The order of the low levels of LiHeH₂⁵⁺ (line with spacings R, 2R/3 and R, R = 1.25 bohr)

Two electrons move in the continuum around fixed nuclei: Li, H(1), H(2) and He lie on a line in that order, with spacings R, 2R/3 and R, where R = 1.25. In atomic units Ĥ = h₁ + h₂ + 1/r₁₂, with h = −∇²/2 − 3/r_Li − 1/r_H(1) − 1/r_H(2) − 2/r_He. Energies omit the nuclear repulsion, 1/0.8333 + 2/1.25 + 3/1.25 + 2/2.0833 + 3/2.0833 + 6/3.3333 ≈ 9.400. The point group is C∞v, of whose rotations about the z axis only multiples of 45° are used to sort the states. Levels are numbered 1¹Σ⁺, 2¹Σ⁺, … in each sector. How much of their order can be proved?

Bounds are rounded outwards (lower ones down, upper ones up). Gaps come from the printed numbers.

The states of h below −1.53 are counted by the eigenvalues above 1 of its Birman–Schwinger kernel. Expanding that in 1540 Sturmians, with a bound on the rest, shows that eigenvalue number 18 is at most 0.959, so there are only 17: 7×σ + 4×π + δ. Gaussian orbitals |i⟩ approximate those, and 3×σ + 2×π more allow for correlation. Bounds on their residuals prove h ≥ Σ eᵢ|i⟩⟨i| − 1.53(1 − P), where P projects on all 24. These are the main ones used below, with their radius about the centre of charge, their mean inverse distance from each kind of centre (which shows where they sit) and their e:

orbital | √⟨r²⟩ | ⟨1/r_Li⟩ | ⟨1/r_H(1)⟩ | ⟨1/r_H(2)⟩ | ⟨1/r_He⟩ | e
1σ | 1.48 | 2.94 | 0.86 | 0.50 | 0.31 | −6.424
2σ | 1.40 | 0.54 | 1.04 | 1.32 | 1.16 | −4.575
3σ | 1.64 | 0.62 | 1.07 | 0.89 | 1.39 | −3.922
1π | 1.69 | 0.73 | 0.76 | 0.61 | 0.40 | −2.919
4σ | 1.8 | 0.74 | 0.86 | 1.01 | 0.80 | −2.580

Without repulsion a configuration has its bare energy, the sum of its e. A state with an electron outside P is only known to lie above −6.424 − 1.53 = −7.954, a ceiling on every bound from these orbitals. Bazley's projection restores part of the repulsion: by Cauchy–Schwarz, 1/r₁₂ is at least the operator that is (Q r₁₂ Q)⁻¹ on a set Q of configurations and 0 elsewhere, so that replacement lowers every level. Here Q holds all 576 products, and the true Ĥ in the same space gives upper bounds (23 s). Each gap is relative to the level's distance below the one-electron ion at −6.421.

level | leading configuration (uncertified) | its bare energy | lower | upper | gap
1¹Σ⁺ | (1σ)² 92% | −6.424 − 6.424 = −12.848 | −11.343 | −11.185 | 3.3%
1³Σ⁺ | 1σ 2σ 95% | −6.424 − 4.575 = −10.999 | −10.558 | −10.550 | 0.19%
2¹Σ⁺ | 1σ 2σ 85% | −6.424 − 4.575 = −10.999 | −10.524 | −10.501 | 0.56%
2³Σ⁺ | 1σ 3σ 93% | −6.424 − 3.922 = −10.346 | −9.824 | −9.806 | 0.53%
3¹Σ⁺ | 1σ 3σ 83% | −6.424 − 3.922 = −10.346 | −9.734 | −9.674 | 1.8%
1³Π | 1σ 1π 88% | −6.424 − 2.919 = −9.343 | −8.753 | −8.738 | 0.65%
1¹Π | 1σ 1π 81% | −6.424 − 2.919 = −9.343 | −8.726 | −8.706 | 0.88%
3³Σ⁺ | 1σ 4σ 86% | −6.424 − 2.580 = −9.004 | −8.429 | −8.393 | 1.8%

The same calculation puts every other level at −8.374 or above, so exactly 3·1 + 1·2 + 3·3 + 1·6 = 20 states lie lower, counting each level's spin and spatial degeneracy. The proved order is 1¹Σ⁺ < 1³Σ⁺ < 2¹Σ⁺ < 2³Σ⁺ < 3¹Σ⁺ < 1³Π < 1¹Π < 3³Σ⁺.

Separate Temple–Lehmann bounds with correlated Gaussians narrow 1¹Σ⁺ to [−11.198374, −11.198270], 1³Σ⁺ to [−10.551164, −10.550933] and 1³Π to [−8.74244, −8.74094].

Where one configuration makes up at least half of both a triplet and a singlet of the same symmetry, the best of these enclosures test Hund's rule. The means are those of the pure configuration in each spin:

configuration | levels | ⟨r₁₂⟩ | ⟨1/r₁₂⟩ | singlet − triplet | lower level
1σ 2σ | 1³Σ⁺, 2¹Σ⁺ | 2.40, 2.34 | 0.486, 0.558 | [0.026933, 0.050164] | triplet
1σ 3σ | 2³Σ⁺, 3¹Σ⁺ | 2.46, 2.39 | 0.525, 0.641 | [0.072, 0.150] | triplet
1σ 1π | 1³Π, 1¹Π | 1.78, 1.70 | 0.675, 0.773 | [0.01494, 0.03644] | triplet